Order of two Bloch levels at Γ in a rhombohedral lattice with space group R3̄m

A particle in the infinite continuum has H = −∇² + V, with

V = −0.3 C₁ + 0.2 C₂ − 0.3 C₃
C₁ = cos(x + z) + cos(y − z) + cos(x − y − z)
C₂ = cos(2x − y) + cos(x − 2y) + cos(x + y)
C₃ = cos(x − 2z) + cos(y + 2z) + cos(x − y + 2z)

The coordinates are the phases bᵢ·r of the conventional cell's reciprocal basis, so ∇² = ∂x² + ∂x∂y + ∂y² + 0.75∂z², with energies in units of ħ²b₁²/2m. Reciprocal vectors G = (h, j, l) have integer entries with j + l − h divisible by 3, and |G|² = h² + hj + j² + 0.75l².

At Bloch vector k = (0, 0, 0), sector A is even under (x, y, z) → (−x + y, y, z), and odd under (−x, −x + y, −z). Sector B is odd under (−y, −x, z) and (−x, −y, −z). Bound their lowest levels, E_A and E_B, and Δ = E_B − E_A.

Bounds are rounded outwards (lower ones down, upper ones up). Percentages, and bounds on Δ for this V, come from the printed numbers.

Term by term V ≥ −(0.3×3 + 0.2×3 + 0.3×3) = −2.4, and subdividing the cell proves V ≥ v = −1.21.

Sector A has symmetrized waves of kinetic energy 1.75, 4, 4.75, …, of which eleven are needed.

function | kinetic energy t | mean square
f₁ = sin(x + z) − sin(y − z) − sin(x − y − z) | 1.75 | 3/2
f₂ = sin(x − 2z) − sin(y + 2z) − sin(x − y + 2z) | 4 | 3/2
f₃ = sin(2x − z) − sin(2y + z) − sin(2x − 2y + z) | 4.75 | 3/2
f₄ = sin 3z | 6.75 | 1/2
f₅ = sin(2x + 2z) − sin(2y − 2z) − sin(2x − 2y − 2z) | 7 | 3/2
f₆ = sin(3x − 2y − z) − sin(3x − y + z) + sin(2x − 3y − z) − sin(2x + y + z) − sin(x − 3y + z) + sin(x + 2y − z) | 7.75 | 3
f₇ = sin 3x − sin 3y − sin(3x − 3y) | 9 | 3/2
f₈ = [cos(2x − y) + cos(x − 2y) + cos(x + y)] sin 3z | 9.75 | 3/4
f₉ = sin(3x − 2y + 2z) − sin(3x − y − 2z) + sin(2x − 3y + 2z) − sin(2x + y − 2z) − sin(x − 3y − 2z) + sin(x + 2y + 2z) | 10 | 3
f₁₀ = sin(4x − 3y + z) − sin(4x − y − z) + sin(3x − 4y + z) − sin(3x + y − z) − sin(x − 4y − z) + sin(x + 3y + z) | 13.75 | 3
f₁₁ = sin(3x − 3z) − sin(3y + 3z) − sin(3x − 3y + 3z) | 15.75 | 3/2

C₁f₁ = −f₂ + (1/2) f₅
C₂f₁ = f₁ − f₃ − (1/2) f₆
C₃f₁ = −f₁ + (1/2) f₃ + (3/2) f₄ + f₈
Vf₁ = 0.5 f₁ + 0.3 f₂ − 0.35 f₃ − 0.45 f₄ − 0.15 f₅ − 0.1 f₆ − 0.3 f₈
C₁f₃ = (1/2) f₂ + (1/2) f₇ − (1/2) f₉
C₂f₃ = −f₁ + (1/2) f₆ − (1/2) f₁₀
C₃f₃ = (1/2) f₁ − (1/2) f₆ − f₈ + (1/2) f₁₁
Vf₃ = −0.35 f₁ − 0.15 f₂ + 0.25 f₆ − 0.15 f₇ + 0.3 f₈ + 0.15 f₉ − 0.1 f₁₀ − 0.15 f₁₁

So f₁ has energy θ = 1.75 + 0.5 = 2.25, and squared couplings (after normalization) w₂ = 0.3² = 0.09, w₃ = 0.35² = 0.1225, w₄ = 0.45²/3 = 0.0675, w₅ = 0.15² = 0.0225, w₆ = 0.1²×2 = 0.02 and w₈ = 0.3²/2 = 0.045. Orthogonal to f₁ and f₃, H ≥ t + v ≥ 4 − 1.21 = 2.79. So E = 2.061 is a lower bound if the Schur complement of H − E on f₁ and f₃ is nonnegative. Each other function lowers that by at most the product of its couplings over t + v − E, which leaves 3/2 × [[a, b], [b, c]], with
a = 0.189 − 0.09/0.729 − 0.0675/3.479 − 0.0225/3.729 − 0.02/4.479 − 0.045/6.479 ≥ 0.0286
c = 2.689 − 0.0225/0.729 − 0.125/4.479 − 0.0225/5.729 − 0.045/6.479 − 0.045/6.729 − 0.02/10.479 − 0.0225/12.479 ≥ 2.6089
|b| = |−0.35 + 0.045/0.729 + 0.05/4.479 + 0.045/6.479| ≤ 0.2702
As a > 0 and ac ≥ b², E_A ≥ 2.061. From above, f₁ + u f₃ has energy (2.25 − 0.7 u + 4.75 u²)/(1 + u²), and u = 0.14 gives E_A ≤ 2.202.

Sector B starts at t = 1.75, 3, 3, …, of which 13 are needed.

function | t | mean square
g₁ = sin(x + z) + sin(y − z) | 1.75 | 1
g₂ = sin(2x − y) − sin(x − 2y) | 3 | 1
g₃ = sin(x + y) | 3 | 1/2
g₄ = sin(x − 2z) + sin(y + 2z) | 4 | 1
g₅ = sin(2x − z) + sin(2y + z) | 4.75 | 1
g₆ = sin(2x + 2z) + sin(2y − 2z) | 7 | 1
g₇ = sin(3x − y + z) − sin(x − 3y + z) | 7.75 | 1
g₈ = sin(2x + y + z) + sin(x + 2y − z) | 7.75 | 1
g₉ = sin 3x + sin 3y | 9 | 1
g₁₀ = sin(2x − y + 3z) − sin(x − 2y + 3z) | 9.75 | 1
g₁₁ = sin(x + y) cos 3z | 9.75 | 1/4
g₁₂ = sin(2x + y − 2z) + sin(x + 2y + 2z) | 10 | 1
g₁₃ = sin(2x + 2y) | 12 | 1/2

C₁g₁ = (1/2) g₂ + g₃ + (1/2) g₄ + (1/2) g₆
C₂g₁ = −(1/2) g₁ + (1/2) g₅ + (1/2) g₇ + (1/2) g₈
C₃g₁ = (1/2) g₁ + (1/2) g₅ + (1/2) g₁₀ + g₁₁
Vg₁ = −0.25 g₁ − 0.15 g₂ − 0.3 g₃ − 0.15 g₄ − 0.05 g₅ − 0.15 g₆ + 0.1 g₇ + 0.1 g₈ − 0.15 g₁₀ − 0.3 g₁₁
C₁g₃ = (1/2) g₁ + (1/2) g₅ + (1/2) g₈
C₂g₃ = (1/2) g₂ + (1/2) g₉ + (1/2) g₁₃
C₃g₃ = (1/2) g₄ + (1/2) g₆ + (1/2) g₁₂
Vg₃ = −0.15 g₁ + 0.1 g₂ − 0.15 g₄ − 0.15 g₅ − 0.15 g₆ − 0.15 g₈ + 0.1 g₉ − 0.15 g₁₂ + 0.1 g₁₃

Here θ = 1.75 − 0.25 = 1.5, and w₂ = 0.15² = 0.0225, w₃ = 0.3²/2 = 0.045, w₄ = 0.15² = 0.0225, w₅ = 0.05² = 0.0025, w₆ = 0.15² = 0.0225, w₇ = 0.1² = 0.01, w₈ = 0.1² = 0.01, w₁₀ = 0.15² = 0.0225 and w₁₁ = 0.3²/4 = 0.0225. Keeping g₁ and g₃, with E = 1.387 below 3 − 1.21:
a = 0.113 − 0.0225/0.403 − 0.0225/1.403 − 0.0025/2.153 − 0.0225/4.403 − 0.02/5.153 − 0.045/7.153 ≥ 0.0246
c = 0.8065 − 0.01/0.403 − 0.0225/1.403 − 0.0225/2.153 − 0.0225/4.403 − 0.0225/5.153 − 0.01/6.403 − 0.0225/7.403 − 0.005/9.403 ≥ 0.7405
|b| = |−0.15 + 0.015/0.403 − 0.0225/1.403 − 0.0075/2.153 − 0.0225/4.403 + 0.015/5.153| ≤ 0.1345
As a > 0 and ac ≥ b², E_B ≥ 1.387. From above, g₁ + u g₃ has energy (1.5 − 0.3 u + 1.5 u²)/(1 + 0.5 u²), and u = 0.2 gives E_B ≤ 1.471.

So far −0.815 ≤ Δ ≤ −0.59, which already puts B lower. Now let P project on a sector's n functions of least kinetic energy, listed above or not. Ritz's upper bound ignores the rest. Schur's lower bound keeps the couplings to them, but lowers V to −1.21 among them. Aronszajn's lowers W = V + 1.21 ≥ 0 to WP(PWP)⁻¹PW, and also bounds the second level, which Temple's inequality needs.

sector | n | Ritz (upper) | Schur | Aronszajn | Temple | (upper − best lower)/splitting | time
A | 1 | 2.25 | 2.01 | 2.04 | 1.69 | 30% | 4 ms
A | 3 | 2.165 | 2.125 | 2.126 | 2.082 | 5.5% | 4 ms
A | 7 | 2.1413 | 2.1340 | 2.1342 | 2.1171 | 1.0% | 4 ms
A | 16 | 2.135321 | 2.135278 | 2.135278 | 2.134964 | 0.0061% | 5 ms
A | 36 | 2.13528161 | 2.13528159 | 2.13528159 | 2.13528135 | 2.8×10⁻⁶% | 7 ms
B | 1 | 1.50 | 1.32 | 1.34 | 0.87 | 23% | 9 ms
B | 3 | 1.459 | 1.410 | 1.415 | 1.352 | 6.2% | 5 ms
B | 9 | 1.4333 | 1.4258 | 1.4260 | 1.3939 | 1.0% | 5 ms
B | 22 | 1.426970 | 1.426932 | 1.426933 | 1.426569 | 0.0052% | 6 ms
B | 50 | 1.42693666 | 1.42693585 | 1.42693586 | 1.42692291 | 0.00011% | 10 ms

Hence −0.70834575 ≤ Δ ≤ −0.70834493, and B is lower. Among all the levels at this k (uncertified), E_A is band 7 and E_B is shared by bands 2 and 3.

First-order perturbation theory gives Δ = −0.75. Second order gives 2.25 − 0.09/2.25 − 0.1225/3 − 0.0675/5 − 0.0225/5.25 − 0.02/6 − 0.045/8 ≈ 2.1424 for A, which is provably too high, by about 1.0% of |Δ|. For B it gives 1.5 − 0.0675/1.25 − 0.0225/2.25 − 0.0025/3 − 0.0225/5.25 − 0.02/6 − 0.045/8 ≈ 1.4219, which is provably too low, by about 0.71% of |Δ|.

By Hellmann–Feynman, ⟨C⟩ is a level's slope in that term's amplitude. The means in the converged states are uncertified, and the last column is proved.

term | mean in f₁ | in state A | in g₁ | in state B | Δ without the term
C₁ | 0 | 0.31 | 0 | 0.42 | [−0.692, −0.691]
C₂ | 1 | 0.74 | −1/2 | −0.45 | [−0.460, −0.459]
C₃ | −1 | −0.71 | 1/2 | 0.58 | [−0.305, −0.304]